The dipole moment μ_z of H₂CN⁻ from energy bounds alone

H₂CN⁻ is planar (yz), with C–N in that order along the twofold axis z. It has C–H = 1.18 Å, C–N = 1.23 Å and ∠HCN = 128°. Ĥ is the Coulomb Hamiltonian of 10 electrons (6 more are frozen) in 9 orbitals: 4a₁² 1b₂² 5a₁² 1b₁² 2b₂² of Hartree–Fock (RHF) in aug-cc-pVDZ, and the 4 virtual combinations closest to the STO-3G space. Its rounded integrals define a finite-basis problem, not the continuum one. Energies are in mEh, with totals counted from E(RHF) = −93.401 Eh. The Fock levels are 4a₁ −518 (47% on C), 1b₂ −333 (46% on C), 5a₁ −258 (83% on N), 1b₁ −169 (55% on C), 2b₂ −53 (72% on N), 2b₁ 568 (55% on N), 6a₁ 772 (51% on H), 3b₂ 866 (54% on C) and 7a₁ 1258 (53% on C). Percentages are uncertified weights of orbitals on sets of like atoms and, below, of vectors in excitations i → a of the RHF determinant (only the largest are listed).

ψ is the lowest of 1408 ¹A₁ states (in C₂v), and A is the dipole moment μ_z, Σqz over all charges q, about the centre of nuclear charge (in D). Operators are projected on these states. Enclose ⟨A⟩ in ψ from the concavity of the lowest energy of Ĥ + λA, using a sharp floor under the second level and these trial states, found anew at each λ in fixed orbitals: Ritz vectors in the Hartree–Fock determinant's Krylov spaces. Bounds are rounded outwards. Widths are taken from the printed bounds; other table entries, intermediate steps and diagnostics use unrounded values.

As exceptions, the worked example's bounds on ⟨A⟩, its δ, each λ* and ratios quoted in the text come from the printed numbers. The Ritz bound U is rounded up, and Temple's L down.

Shell by shell, RHF gives −4.747 (frozen electrons) + 2×3.511 (4a₁) + 2×2.540 (1b₂) − 2×3.735 (5a₁) − 2×0.384 (1b₁) − 2×0.688 (2b₂) ≈ −2.26. A's spectrum lies between A₋ = −26.4 and A₊ = 36.6. With ψ as a trial state, the lowest ¹A₁ level of Ĥ + λ(A + 2.3) obeys E₀(λ) ≤ E₀(0) + λ(⟨A⟩ + 2.3). So ⟨A⟩ is enclosed by a Ritz bound U ≥ E₀(0) and Temple's L = E − σ²/(β − E) ≤ E₀(±λ), where E and σ are a trial state's mean energy and spread. β is the second level (at λ = 0, 64% 1b₁ → 2b₁) rounded down, and is proved by an untimed Cholesky factorization after lifting the lowest state. λ is in mEh per D.

Krylov 6 (6 functions) has U = −94.14. At λ = 5, L = −94.346 − 24.636²/(358 + 94.346) ≈ −95.69, so ⟨A⟩ ≥ −2.3 + (−95.69 + 94.14)/5 ≈ −2.61. At λ = −5, L = −95.979 − 23.533²/(343 + 95.979) ≈ −97.25, so ⟨A⟩ ≤ −2.3 + (−94.14 + 97.25)/5 ≈ −1.67.
λ | E | σ | β | L | ⟨A⟩
−20 | −113.81 | 27.4 | 305 | −115.61 | ≤ −1.22
−10 | −99.85 | 24.3 | 333 | −101.23 | ≤ −1.59
−5 | −95.98 | 23.5 | 343 | −97.25 | ≤ −1.67
−2 | −94.64 | 23.5 | 349 | −95.88 | ≤ −1.43
−1 | −94.35 | 23.5 | 350 | −95.60 | ≤ −0.84
0 | −94.15 | 23.6 | 352 | −95.40 | –
1 | −94.03 | 23.7 | 353 | −95.29 | ≥ −3.45
2 | −93.99 | 23.9 | 354 | −95.26 | ≥ −2.86
5 | −94.35 | 24.6 | 358 | −95.69 | ≥ −2.61
10 | −96.55 | 26.6 | 362 | −98.10 | ≥ −2.70
20 | −106.96 | 32.3 | 363 | −109.18 | ≥ −3.06

Summed over excited states, the uncertified curvature −E₀″(0) is χ = 2×0.845²/447 (64% 1b₁ → 2b₁) + 2×2.27²/599 (41% 2b₂ → 3b₂) + 2×3.29²/677 (50% 5a₁ → 6a₁) + 2×2.63²/948 (36% 4a₁ → 6a₁) + … ≈ 0.0819. If the uncertainty δ = U − L(0) = 1.26 and χ stayed constant, ±λ would give a width of 2δ/λ + χλ, which is least, 0.91, at λ* = √(2.52/0.0819) ≈ 5.5. Of the actual 0.94, rounding aside, about 44% comes from curvature, 43% from the errors of L and the rest from the error of U. Upper bounds E cannot replace L: doing so at λ = ±0.05 would claim [−2.1392, −2.1352], and miss the true −2.1404.

For each trial space, trying round λ in a range set by λ*, the excitation gap and A's spread, and with the width in units of 0.120, the distance from RHF's −2.260 to the uncertified true −2.140:
trial | dimension | ms each | δ | λ* | best λ tried | lower | upper | width
RHF | 1 | <0.1 | 440 | 100 | 50, −20 | −20 | 27 | 390
Krylov 2 | 2 | 2 | 64 | 40 | ±20 | −6.9 | 2.7 | 80
Krylov 4 | 4 | 3 | 7.5 | 14 | ±10 | −3.4 | −0.9 | 21
Krylov 6 | 6 | 5 | 1.3 | 5.5 | ±5 | −2.61 | −1.67 | 7.8
Krylov 8 | 8 | 6 | 0.23 | 2.4 | ±2 | −2.35 | −1.94 | 3.4
Krylov 12 | 12 | 9 | 0.0097 | 0.49 | ±0.5 | −2.181 | −2.100 | 0.68
Krylov 16 | 16 | 11 | 0.00010 | 0.049 | ±0.05 | −2.1445 | −2.1363 | 0.068

From Krylov 6 to Krylov 16, δ shrinks 13000-fold and the width 110-fold. The RHF value, −2.25957, is first excluded by Krylov 12, and Krylov 16 proves that correlation in this space raises ⟨A⟩ by 0.1150 to 0.1233 D. ⟨A⟩ is negative, as Krylov 4 is the first to prove. Of the uncertified shift, 0.120, changes of occupation (chiefly 1b₁ −0.056, 2b₂ −0.020, 2b₁ +0.061, 6a₁ +0.028 and 3b₂ +0.030) supply 0.135. The other −0.015 is off-diagonal, A_pq times the density matrix, with its largest terms from 2b₂–3b₂ (2×2.78×0.0468 ≈ 0.26), 1b₁–2b₁ (2×2.86×(−0.0401) ≈ −0.23) and 5a₁–7a₁ (2×1.74×0.0119 ≈ 0.041).

Varying C–N, with new orbitals but λ kept near its best value above, Krylov 16 gives:
C–N | RHF value | β − U | δ | λ | lower | upper
1.10 Å | −1.34 | 519 | 3.6×10⁻⁵ | ±0.05 | −1.2126 | −1.2075
1.23 Å | −2.26 | 446 | 0.00010 | ±0.05 | −2.1445 | −2.1363
1.40 Å | −2.78 | 368 | 0.00040 | ±0.1 | −2.766 | −2.748
1.70 Å | −2.47 | 257 | 0.0057 | ±0.2 | −2.840 | −2.757
2.00 Å | −2.19 | 200 | 0.012 | ±0.2 | −2.79 | −2.63

So ⟨A⟩ falls at each step up to 1.40 Å.